Symmetry sectors of the t–J model on an open chain of four sites

The bonds ⟨ij⟩ are 1–2, 2–3, 3–4. N electrons, at most one to a site, hop with amplitude −t and interact by Σ J(Sᵢ·Sⱼ − nᵢnⱼ/4). Enclose the lowest eigenvalue E₀, and find its symmetry, for
  (a) N = 3; t = 1; J = 6
  (b) N = 3; t = 3; J = 1
  (c) N = 3; t = 3; J = 6 on 2–3 and 1 elsewhere

Bounds are rounded outwards (lower ones down, upper ones up).

(a) Label an empty site 0, and order the creation operators by site, ↑ before ↓. A symmetry relabels them, and reordering gives a sign. Take Sᶻ = 1/2, which every multiplet has. Split the 12 states by their sign under the site swap (1 4)(2 3). In a sector, the amplitudes of a few configurations fix the rest, and each row below gives Hψ at one of them.

Sector (+), on ↑↑↓0, ↑↑0↓, ↑↓↑0, ↑↓0↑, ↑0↑↓, ↓↑↑0: [[−3, −1, 3, 0, 0, 0], [−1, 0, 0, 0, −1, 0], [3, 0, −6, −1, 0, 3], [0, 0, −1, −2, −3, 0], [0, −1, 0, −3, −3, 1], [0, 0, 3, 0, 1, −3]]. Its characteristic polynomial is x⁶ + 17x⁵ + 80x⁴ + 51x³ − 251x² − 184x − 16 = (x² − x − 1)(x⁴ + 18x³ + 99x² + 168x + 16). At x = −9.22 − u, x⁴ + 18x³ + 99x² + 168x + 16 is u⁴ + 18.88u³ + 111.1704u² + 202.21…u + 1.30…, which has no zero for u ≥ 0, and at x = −9.21 it has the other sign, about −0.71. The factor x² − x − 1 first vanishes at 1/2 − √5/2 ≈ −0.62. So the lowest root lies between −9.22 and −9.21.

Sector (−), on ↑↑↓0, ↑↑0↓, ↑↓↑0, ↑↓0↑, ↑0↑↓, ↓↑↑0: [[−3, −1, 3, 0, 0, 0], [−1, 0, 0, 0, −1, 0], [3, 0, −6, −1, 0, 3], [0, 0, −1, −4, 3, 0], [0, −1, 0, 3, −3, −1], [0, 0, 3, 0, −1, −3]]. Its polynomial is x⁶ + 19x⁵ + 110x⁴ + 171x³ − 155x² − 254x + 158 = (x² + x − 1)(x⁴ + 18x³ + 93x² + 96x − 158). At x = −9.33 − u, x⁴ + 18x³ + 93x² + 96x − 158 is u⁴ + 19.32u³ + 111.4734u² + 187.40…u + 0.386…, and at x = −9.32 it is about −1.48. The factor x² + x − 1 first vanishes at −1/2 − √5/2 ≈ −1.62. So the lowest root lies between −9.33 and −9.32.

So −9.33 ≤ E₀ ≤ −9.32, in sector (−). Every level of the other sector is at least 0.10 higher. A bound from the fully symmetric sector alone would have been false.

(b) Split the 12 states by their sign under the site swap (1 4)(2 3).

Sector (+), on ↑↑↓0, ↑↑0↓, ↑↓↑0, ↑↓0↑, ↑0↑↓, ↓↑↑0: [[−1/2, −3, 1/2, 0, 0, 0], [−3, 0, 0, 0, −3, 0], [1/2, 0, −1, −3, 0, 1/2], [0, 0, −3, 5/2, −1/2, 0], [0, −3, 0, −1/2, −1/2, 3], [0, 0, 1/2, 0, 3, −1/2]]. Its polynomial is x⁶ − (163/4)x⁴ + (3357/8)x² + (783/8)x − 6561/8 = (x² − 3x − 9)(x⁴ + 3x³ − (91/4)x² − (165/4)x + 729/8). At x = −5.21 − u, x⁴ + 3x³ − (91/4)x² − (165/4)x + 729/8 is u⁴ + 17.84u³ + 93.2246u² + 125.58…u + 1.04…, and at x = −5.2 it is −0.1974. The factor x² − 3x − 9 first vanishes at 3/2 − 3√5/2 ≈ −1.85. So the lowest root lies between −5.21 and −5.2.

Sector (−), on ↑↑↓0, ↑↑0↓, ↑↓↑0, ↑↓0↑, ↑0↑↓, ↓↑↑0: [[−1/2, −3, 1/2, 0, 0, 0], [−3, 0, 0, 0, −3, 0], [1/2, 0, −1, −3, 0, 1/2], [0, 0, −3, −7/2, 1/2, 0], [0, −3, 0, 1/2, −1/2, −3], [0, 0, 1/2, 0, −3, −1/2]]. Its polynomial is x⁶ + 6x⁵ − (103/4)x⁴ − (303/2)x³ + (999/8)x² + (4239/8)x − 2511/8 = (x² + 3x − 9)(x⁴ + 3x³ − (103/4)x² − (189/4)x + 279/8). At x = −5.85 − u, x⁴ + 3x³ − (103/4)x² − (189/4)x + 279/8 is u⁴ + 20.4u³ + 126.935u² + 238.779u + 0.632…, and at x = −5.84 it is about −1.74. The factor x² + 3x − 9 first vanishes at −3/2 − 3√5/2 ≈ −4.85. So the lowest root lies between −5.85 and −5.84.

So −5.85 ≤ E₀ ≤ −5.84, in sector (−). Every level of the other sector is at least 0.63 higher. A bound from the fully symmetric sector alone would have been false.

(c) Split the 12 states by their sign under the site swap (1 4)(2 3).

Sector (+), on ↑↑↓0, ↑↑0↓, ↑↓↑0, ↑↓0↑, ↑0↑↓, ↓↑↑0: [[−3, −3, 3, 0, 0, 0], [−3, 0, 0, 0, −3, 0], [3, 0, −7/2, −3, 0, 1/2], [0, 0, −3, 5/2, −1/2, 0], [0, −3, 0, −1/2, −1/2, 3], [0, 0, 1/2, 0, 3, −1/2]]. Its polynomial is x⁶ + 5x⁵ − 47x⁴ − 150x³ + (2421/4)x² + (2889/4)x − 4293/4 = (x² − 3x − 9)(x⁴ + 8x³ − 14x² − 120x + 477/4). At x = −7.42 − u, x⁴ + 8x³ − 14x² − 120x + 477/4 is u⁴ + 21.68u³ + 138.2584u² + 224.96…u + 1.91…, and at x = −7.41 it is about −0.32. The factor x² − 3x − 9 first vanishes at 3/2 − 3√5/2 ≈ −1.85. So the lowest root lies between −7.42 and −7.41.

Sector (−), on ↑↑↓0, ↑↑0↓, ↑↓↑0, ↑↓0↑, ↑0↑↓, ↓↑↑0: [[−3, −3, 3, 0, 0, 0], [−3, 0, 0, 0, −3, 0], [3, 0, −7/2, −3, 0, 1/2], [0, 0, −3, −7/2, 1/2, 0], [0, −3, 0, 1/2, −1/2, −3], [0, 0, 1/2, 0, −3, −1/2]]. Its polynomial is x⁶ + 11x⁵ − 2x⁴ − 264x³ − (1413/4)x² + (4077/4)x + 2997/4 = (x² + 3x − 9)(x⁴ + 8x³ − 17x² − 141x − 333/4). At x = −8.11 − u, x⁴ + 8x³ − 17x² − 141x − 333/4 is u⁴ + 24.44u³ + 182.9926u² + 420.37…u + 0.809…, and at x = −8.1 it is −3.3759. The factor x² + 3x − 9 first vanishes at −3/2 − 3√5/2 ≈ −4.85. So the lowest root lies between −8.11 and −8.1.

So −8.11 ≤ E₀ ≤ −8.1, in sector (−). Every level of the other sector is at least 0.68 higher. A bound from the fully symmetric sector alone would have been false.